Ground-state phase diagram of the Ising model on the Cairo pentagonal lattice

The infinite Cairo pentagonal lattice has sites (0,0), (4,4) of type A and (1,−3), (−3,−1), (3,1), (−1,3) of type B, repeated with periods (8,0) and (0,8), with metric R² = x² + y². Each site has a spin σ = ±1, and H = Σ J σᵢσⱼ + Σ Y σᵢσⱼσₖσₗ, counting each pair once, with couplings labelled by symmetry class. Y acts on every image of the 4-site cluster (0,0), (3,1), (−1,3), (4,4) (4/3 per site).

class | R² | example | pairs per site
1 | 8 | (5,−1) to (3,1), B–B | 1/3
2 | 10 | (0,0) to (3,1), A–B | 4/3
3 | 20 | (3,1) to (−1,3), B–B | 4/3

Bound the ground-state energy per site, E₀, for all real J₁, J₂, J₃ and Y.

With spatial averages C = ⟨σᵢσⱼ⟩ and U = ⟨σᵢσⱼσₖσₗ⟩, the energy per site is E = (1/3)J₁C₁ + (4/3)J₂C₂ + (4/3)J₃C₃ + (4/3)YU. An inequality that holds in every state of a small cluster can be averaged over all the cluster's symmetry images. That makes it a linear constraint on these moments in any configuration, periodic or not. Below, a, b, c, … are the values on a cluster's sites, in order, and brackets give the classes of their pairs.

On the right triangle a (0,0), b (3,1), c (−1,3) [ab, ac in class 2; bc in 3], ⟨(b+c−a)²⟩ = 3 − 4C₂ + 2C₃ ≥ 1, as the sum is odd, so L₁ = 1 − 2C₂ + C₃ ≥ 0.
On the sites of L₁, (a+b+c)² ≥ 1 gives L₂ = 1 + 2C₂ + C₃ ≥ 0.
On the triangle a (3,1), b (−1,3), c (1,5) [bc in 1; ab, ac in 3], (b+c−a)² ≥ 1 gives L₃ = 1 + C₁ − 2C₃ ≥ 0.
On the sites of L₃, (a+b+c)² ≥ 1 gives L₄ = 1 + C₁ + 2C₃ ≥ 0.
On a (0,0), b (3,1), c (−1,3), d (4,4), add these lines, whose means follow the arrows:
  −(ac + bd) → −2C₂
  abcd → U
Over 2⁴ states the least sum is −1, so L₅ = 1 − 2C₂ + U ≥ 0.
On the sites of L₅, add:
  ac + bd → 2C₂
  abcd → U
Over 2⁴ states the least sum is −1, so L₆ = 1 + 2C₂ + U ≥ 0.
On a (0,0), b (3,1), c (−1,3), d (4,4), e (1,5), add:
  ce → C₁
  −(abcd + abde) → −2U
Over 2⁵ states the least sum is −1, so L₇ = 1 + C₁ − 2U ≥ 0.
On the sites of L₇, add:
  ce → C₁
  abcd + abde → 2U
Over 2⁵ states the least sum is −1, so L₈ = 1 + C₁ + 2U ≥ 0.

These, with the obvious 1 − C₁ ≥ 0, enclose a polytope with 7 vertices. As E is linear, its least value at a vertex bounds E₀ from below.

vertex | k with Lₖ = 0 | C₁ | C₂ | C₃ | U | E
I | 1, 3, 5, 7 | 1 | 1 | 1 | 1 | (J₁ + 4J₂ + 4J₃ + 4Y)/3
II | 3, 5, 6, 8 | 1 | 0 | 1 | −1 | (J₁ + 4J₃ − 4Y)/3
III | 1, 2, 4, 7 | 1 | 0 | −1 | 1 | (J₁ − 4J₃ + 4Y)/3
IV | 1, 2, 4, 5, 6, 8 | 1 | 0 | −1 | −1 | (J₁ − 4J₃ − 4Y)/3
V | 2, 3, 6, 7 | 1 | −1 | 1 | 1 | (J₁ − 4J₂ + 4J₃ + 4Y)/3
VI | 1, 3, 4, 5, 7, 8 | −1 | 1/2 | 0 | 0 | (2J₂ − J₁)/3
VII | 2, 3, 4, 6, 7, 8 | −1 | −1/2 | 0 | 0 | (−J₁ − 2J₂)/3

Periodic structures realize these:
I: σ = +1 everywhere.
II: σ = +1 only where x ≡ 4 mod 8 (6-site cell).
III: σ = −1 only where x ≡ 3, 4, 5 mod 8 (6-site cell).
IV: σ = −1 only where x − y ≡ 2 mod 4 (6-site cell).
V: σ = +1 on type A and σ = −1 on type B.
VI: σ = −1 only at (1,−3), (−3,−1), (0,0), (3,1), (4,4), (1,5), with periods (8,8), (8,−8) (12-site cell).
VII: σ = −1 only at (5,−1), (0,0), (−5,1), (−1,3), (7,3), (4,4), with periods (8,8), (8,−8) (12-site cell).

As all 7 are realized, the bound is always exact. A realized vertex is a ground state wherever no adjacent vertex (in brackets) is lower, for example:
V: J₂ ≥ 0 (I), J₂ ≥ 2Y (II), J₂ ≥ 2J₃ (III), J₂ ≥ 2J₃ + 2Y (IV), J₂ ≥ J₁ + 2J₃ + 2Y (VII).
VI: J₁ + J₂ + 2J₃ + 2Y ≥ 0 (I), J₁ + 2J₃ ≥ J₂ + 2Y (II), J₁ + 2Y ≥ J₂ + 2J₃ (III), J₁ ≥ J₂ + 2J₃ + 2Y (IV), J₂ ≤ 0 (VII).
VII: J₁ + J₂ + 2J₃ ≥ 2Y (II), J₁ + J₂ + 2Y ≥ 2J₃ (III), J₁ + J₂ ≥ 2J₃ + 2Y (IV), J₁ + 2J₃ + 2Y ≥ J₂ (V), J₂ ≥ 0 (VI).

The last table starts from the box in which each moment has its own range, and admits the Lₖ by cluster size. It counts the region's vertices and those that a structure realizes. The searches whose results were kept took 0.3 s.

inequalities | vertices | realized | relative volume
none | 16 | 2 | 8.00
up to 3 sites | 10 | 4 | 2.00
up to 4 sites | 10 | 7 | 1.42
up to 5 sites | 7 | 7 | 1.00